Weighted cluster bounds for the two-orbital Kanamori model on the rectangular lattice at n = 2

Spin-½ electrons move on an infinite two-dimensional lattice. Each site i also has a second orbital, labelled i′. The bond vectors, in the lattice basis, are of two types:
  α (chains): (1,0), with t = 1, t′ = 1
  β (between chains): (0,1), with t = 0.8, t′ = 0.8
Each site has four bonds.

  H = Σ_bonds [−t T_ij − t′ T_i′j′] + Σ_sites [(U/2) q_i² + (U₂/2) q_i′² + U′ q_i q_i′ − J_H(2 S_i·S_i′ + (1/2) q_i q_i′ − P_ii′)],

with T_ij = Σ_σ (c†_iσ c_jσ + h.c.), q_i = n_i − 1, S_i the spin at i and P_ij = c†_i↑ c†_i↓ c_j↓ c_j↑ + h.c. Here U = 8, U₂ = 8, U′ = 4 and J_H = 2. There are n = 2 electrons per site, and e is the ground-state energy per site. How well do clusters of 2 to 4 sites bound e from below?

Bounds are rounded outwards (lower ones down, upper ones up), and levels are rounded down unless marked “about”. Unless stated otherwise, gaps and percentages come from the printed numbers.

Single bonds. Sharing each site's terms equally among its bonds writes H as a sum of two-site operators h.
  α, 1 per cell: h = −(T_12 + T_1′2′) + (q_1² + q_1′² + q_2² + q_2′²) + 0.75(q_1 q_1′ + q_2 q_2′) − (S_1·S_1′ + S_2·S_2′) + 0.5(P_11′ + P_22′). With N = 0 to 8 electrons the lowest levels are 5.5, 2.75, 2.25 − 0.25√65 ≥ 0.2344, −1.3113, −2.6202, −1.3113, 2.25 − 0.25√65 ≥ 0.2344, 2.75 and 5.5.
  β, 1 per cell: h = −0.8(T_12 + T_1′2′) + (q_1² + q_1′² + q_2² + q_2′²) + 0.75(q_1 q_1′ + q_2 q_2′) − (S_1·S_1′ + S_2·S_2′) + 0.5(P_11′ + P_22′). The levels are 5.5, 2.95, 2.25 − 0.05√1049 ≥ 0.6305, −0.7735, −1.9561, −0.7735, 2.25 − 0.05√1049 ≥ 0.6305, 2.95 and 5.5.
The minima add, so e ≥ −2.6202 − 1.9561 = −4.5763.

Upper bounds come from trial states. Uncorrelated sites, filled at random so as to minimize just the on-site terms, have energy −1. A Hartree–Fock state in a doubled cell (local spins up to 0.47 per orbital, hardly any net spin) gives e ≤ −1.6316. Separate strips holding 3/4 of the bonds, in matrix-product states of bond dimension 50, give e ≤ −1.5514. A gap is the distance from a lower bound to −1.6316, relative to the energy −1 + 1.6316 = 0.6316 gained over the uncorrelated sites.

Anderson's clusters. Averaging a ground state over the lattice's symmetries keeps its energy and gives equivalent terms equal means. So if a cluster operator h has the same total coefficient, for each type of term, as one cell of H, then e = ⟨h⟩, which is at least the lowest level λ of h over all sectors of particle number and Sᶻ. Particle–hole symmetry makes a chemical potential unnecessary. A cluster's means refer to the lowest state of h, or to a mixture if there are several. The table gives the lower bound on e when each total is shared equally, and when the shares are optimized. Sites are named by position, so 10 is the site at (1,0).
row | sites | shape | bonds | largest sector | equal weights | optimized | gap | seconds
(a) | 00 01 10 | path | 1α 1β | 400 | −3.2670 | −2.8695 | 196% | 0.3
(b) | 00 01 10 11 | 4-ring | 2α 2β | 4900 | −2.4781 | −2.4781 | 134% | 1
(c) | 01 10 11 21 | star | 2α 1β | 4900 | −2.9746 | −2.3100 | 107% | 12
At equal size, optimized (c) beats (b) despite having fewer bonds.

Number the sites as listed, from 1. Row (a) has bonds α 13, β 12. In its certificate, h is the sum over rows of the coefficient times the average of the operators.
operators | equal share | mean at equal shares (uncertified) | optimized coefficient, rounded
q_i², total 4:
  q_1² | 1/3 | 0.24 | 3.38
  q_2² | 1/3 | 0.10 | −0.08
  q_3² | 1/3 | 0.18 | 0.7
q_i′², total 4:
  q_1′² | 1/3 | 0.24 | 3.38
  q_2′² | 1/3 | 0.10 | −0.08
  q_3′² | 1/3 | 0.18 | 0.7
q_i q_i′, total 3:
  q_1 q_1′ | 1/3 | −0.03 | 2.32
  q_2 q_2′ | 1/3 | −0.01 | −0.02
  q_3 q_3′ | 1/3 | −0.02 | 0.7
S_i·S_i′, total −4:
  S_1·S_1′ | 1/3 | 0.11 | −3.79
  S_2·S_2′ | 1/3 | 0.20 | 0.16
  S_3·S_3′ | 1/3 | 0.15 | −0.37
P_ii′, total 2:
  P_11′ | 1/3 | −0.02 | 1.59
  P_22′ | 1/3 | −0.005 | −0.02
  P_33′ | 1/3 | −0.01 | 0.43
The terms that leave no choice add −T_13 − T_1′3′ − 0.8 T_12 − 0.8 T_1′2′.
With 0, 1, 2, … electrons the lowest levels are about 11.00, 4.98, 0.13, −1.56, −2.861, −2.868, −2.870, −2.868, −2.861, −1.56, 0.13, 4.98, 11.00. The proved minimum gives e ≥ −2.8696. A separate certificate, not shown, has less rounded coefficients, and its own minimum over all particle numbers gives −2.8695. Equal weights let ⟨q_1′²⟩ exceed ⟨q_2′²⟩ by 0.14, and the optimum brings both to about 0.18.

Reweighting (a) gains 0.3975, or 24% of its gap at equal weights. By the unrounded bounds of separate runs, reweighting only q_i² with q_i′² gives 60% of that gain, only S_i·S_i′ gives 36%, only q_i q_i′ gives 3% and only P_ii′ gives 1%. Reweighting all but q_i² with q_i′² gives 38%, all but S_i·S_i′ gives 87%, all but q_i q_i′ gives 91% and all but P_ii′ gives 97%.

The gap 1.2379 of (a) splits among the terms of H by the difference of their uncertified means:
term | coefficient per site | mean in the bound | in the best trial state | part of the gap
T_ij on α bonds | −1 | 1.05748 | 0.37431 | 0.6832
T_i′j′ on α bonds | −1 | 1.05749 | 0.37431 | 0.6832
T_ij on β bonds | −0.8 | 0.94987 | 0.29334 | 0.5252
T_i′j′ on β bonds | −0.8 | 0.94987 | 0.29334 | 0.5252
q_i² | 4 | 0.18107 | 0.05863 | −0.4898
q_i′² | 4 | 0.18107 | 0.05863 | −0.4898
q_i q_i′ | 3 | −0.02273 | 0.00000 | 0.0682
S_i·S_i′ | −4 | 0.14671 | 0.22068 | −0.2959
P_ii′ | 2 | −0.01415 | 0.00000 | 0.0283
These approximate parts add up to 1.2378.

Result: −2.3100 ≤ e ≤ −1.6316, a gap of 107%. The lower bound comes from row (c), by a separate certificate that is not shown.